The 4fφ level of ArH¹⁸⁺ at R = 0.6 bohr

An electron in ℝ³ has H = −½Δ − 18/r_A − 1/r_B in atomic units, with A and B fixed 0.6 apart. In ξ = (r_A+r_B)/0.6 and η = (r_B−r_A)/0.6, 4fφ has axial angular momentum m = 3, no node in ξ and no node in η. We enclose the 4fφ eigenvalue E.

Bounds are rounded outwards (lower ones down, upper ones up). Gaps and percentages come from the printed numbers, unless stated otherwise.

At R = 0 the level is the 4f state of charge 19, at −361/32. At large R, 4fφ becomes A's n = 4 parabolic state with n₁ = 0, n₂ = 0, at −81/8. The united-atom series −361/32 + (361/448)R² estimates −10.991, without proof.

With E = −(50/9)p², 2r_Ar_B(H−E) splits into
X = −∂(ξ²−1)∂ + 9/(ξ²−1) + p²(ξ²−1) − 11.4ξ on ξ > 1 and Y = −∂(1−η²)∂ + 9/(1−η²) + p²(1−η²) − 10.2η on |η| < 1.
Let α be X's lowest eigenvalue, and β Y's lowest. Both grow with p, and they cancel at the p of 4fφ. So any p and λ with α ≥ λ ≥ −β prove E ≥ −(50/9)p², and the reverse inequalities prove the reverse.

For a lower bound take p = 1.42 and λ = −12.2, and put ν = 11.4/2p = 285/71 and x = 2.84(ξ−1). Expand in Laguerre functions, f = x^(3/2) e^(−x/2) Σ cₖLₖ⁽³⁾(x), whose squared norms go as the binomials C(k+3,3). X is the diagonal 5.68(k+2) − ν(ν−1) − 11.4, plus D†D with D = x d/dx + x/2 − 214/71, minus 12.78/(x+5.68). D†D is a sum of squares that link neighbouring k. The last term is −9/4 plus more squares, since f²x/(x+5.68) is the minimum of (f−d)² + xd²/5.68 over a second series d with coefficients dₖ. Dropping the squares that reach k ≥ 2 can only lower X + 12.2. It leaves a diagonal tail ≥ 9.17 and this form, exact in the proof and rounded here:
−2.189c₀² + 13.96c₁² + (1.514c₀ + 4c₁)² + 2.25(c₀ − d₀)² + 9(c₁ − d₁)² + 1.585(d₀ − d₁)².
Gaussian elimination, here and below on the exact form, gives the pivots 3.83 (d₀), 1.03 (c₀), 9.09 (d₁), 2.08 (c₁). Each negative one counts an eigenvalue under λ, and with no negative pivot, α ≥ −12.2.

On series Σ (2l+1)uₗPₗ⁽³⁾(η) of associated Legendre functions, Y − 12.2 has the form Σ C(l+3,6)[(2l+1)(l²+l−22.4)uₗ² + 10.2(l+4)(uₗ−uₗ₊₁)² + 2.0164(l+4)(l+5)(uₗ−uₗ₊₂)²/(2l+3)]. Dropping the squares that reach l ≥ 7 leaves a tail ≥ 33.6 and this symmetric 4×4 band matrix:
l | diagonal | to l+1 | to l+2 | pivot
3 | 11.15 | −71.4 | −12.55 | 11.1
4 | 583.8 | −571.2 | −92.39 | 126
5 | 5495 | −2570 | – | 2123
6 | 24066 | – | – | 19626
With no negative pivot, β ≥ 12.2 and E ≥ −(50/9)(1.42)² ≥ −11.21.

For an upper bound keep every square, but set the coefficients with k ≥ 2 or l ≥ 7 to zero, which can only raise α and β. At p = 1.41, λ = −12.32 and ν = 190/47, X + 12.32 gives
−2.350c₀² + 13.16c₁² + (1.543c₀ + 4c₁)² + 4(0.5426c₁)² + 2.25(c₀ − d₀)² + 9(c₁ − d₁)² + 1.596(d₀ − d₁)² + 7.979d₁²,
which is about −2.4 at (d₀, c₀, d₁, c₁) = (10, 18, −1, −3), so α < −12.32. Y − 12.32 gives Σ C(l+3,6)[(2l+1)(l²+l−22.52)uₗ² + 10.2(l+4)(uₗ−uₗ₊₁)² + 1.9881(l+4)(l+5)(uₗ−uₗ₊₂)²/(2l+3)], which is about −1935 at (u₃, u₄, u₅, u₆) = (200, 28, 3, 0). So β < 12.32 and E < −11.04.

Keeping N Laguerre and L Legendre terms, and tuning p, gives these bounds on E. The spreads are the distances between the two bounds on α, and on β, at the true p.
N | L | α spread | β spread | lower | upper | gap/(−E) | time
0 | 0 | – | – | −24.1 | none | – | 7 ms
2 | 2 | 0.04 | 4 | −14.6 | −10.9 | 33% | 8 ms
2 | 4 | 0.04 | 0.02 | −11.103 | −11.065 | 0.34% | 6 ms
3 | 6 | 0.0002 | 1×10⁻⁵ | −11.07391 | −11.07377 | 0.0013% | 7 ms
4 | 6 | 5×10⁻⁶ | 1×10⁻⁵ | −11.0738281 | −11.0738186 | 8.6×10⁻⁵% | 7 ms
5 | 8 | 3×10⁻⁷ | 1×10⁻⁹ | −11.07382002 | −11.07381982 | 1.8×10⁻⁶% | 10 ms
The first row, with no squares, solves 8p + 5.7/p − 32.49/p² = 11.85. With long cuts but one whole group of squares omitted, the bound is −18.4 without 10.2(1−η) (66% too low), −12.3 without p²(1−η²) (11% too low), −11.87 without D†D (7.2% too low) and −11.72 without the differences of the dₖ (5.8% too low). The estimate −10.991 was 0.75% too high.

Uncertified, the eigenfunctions of X and Y for 4fφ have ⟨ξ⟩ = 2.926, ⟨ξ²⟩ = 9.347, ⟨η⟩ = 0.269 and ⟨η²⟩ = 0.165. So ⟨1/r_A⟩ = (10/3)(2.926 + 0.269)/(9.347 − 0.165) = 1.16, ⟨1/r_B⟩ = (10/3)(2.926 − 0.269)/(9.347 − 0.165) = 0.965. Their unrounded values give ⟨−½Δ⟩ = 10.8 and, by the virial theorem, dE/dR = 0.51.

Changing the number of η nodes from 0, cuts that reach a gap of 0.01% before rounding give:
level | ξ, η nodes | p | N | L | E
4fφ | 0, 0 | 1.4 | 3 | 5 | [−11.075, −11.073]
5gφ | 0, 1 | 1.1 | 4 | 6 | [−7.1958, −7.1957]
6hφ | 0, 2 | 0.95 | 4 | 7 | [−5.0147, −5.0143]
7iφ | 0, 3 | 0.81 | 5 | 7 | [−3.6860, −3.6857]
8kφ | 0, 4 | 0.71 | 6 | 8 | [−2.8218, −2.8217]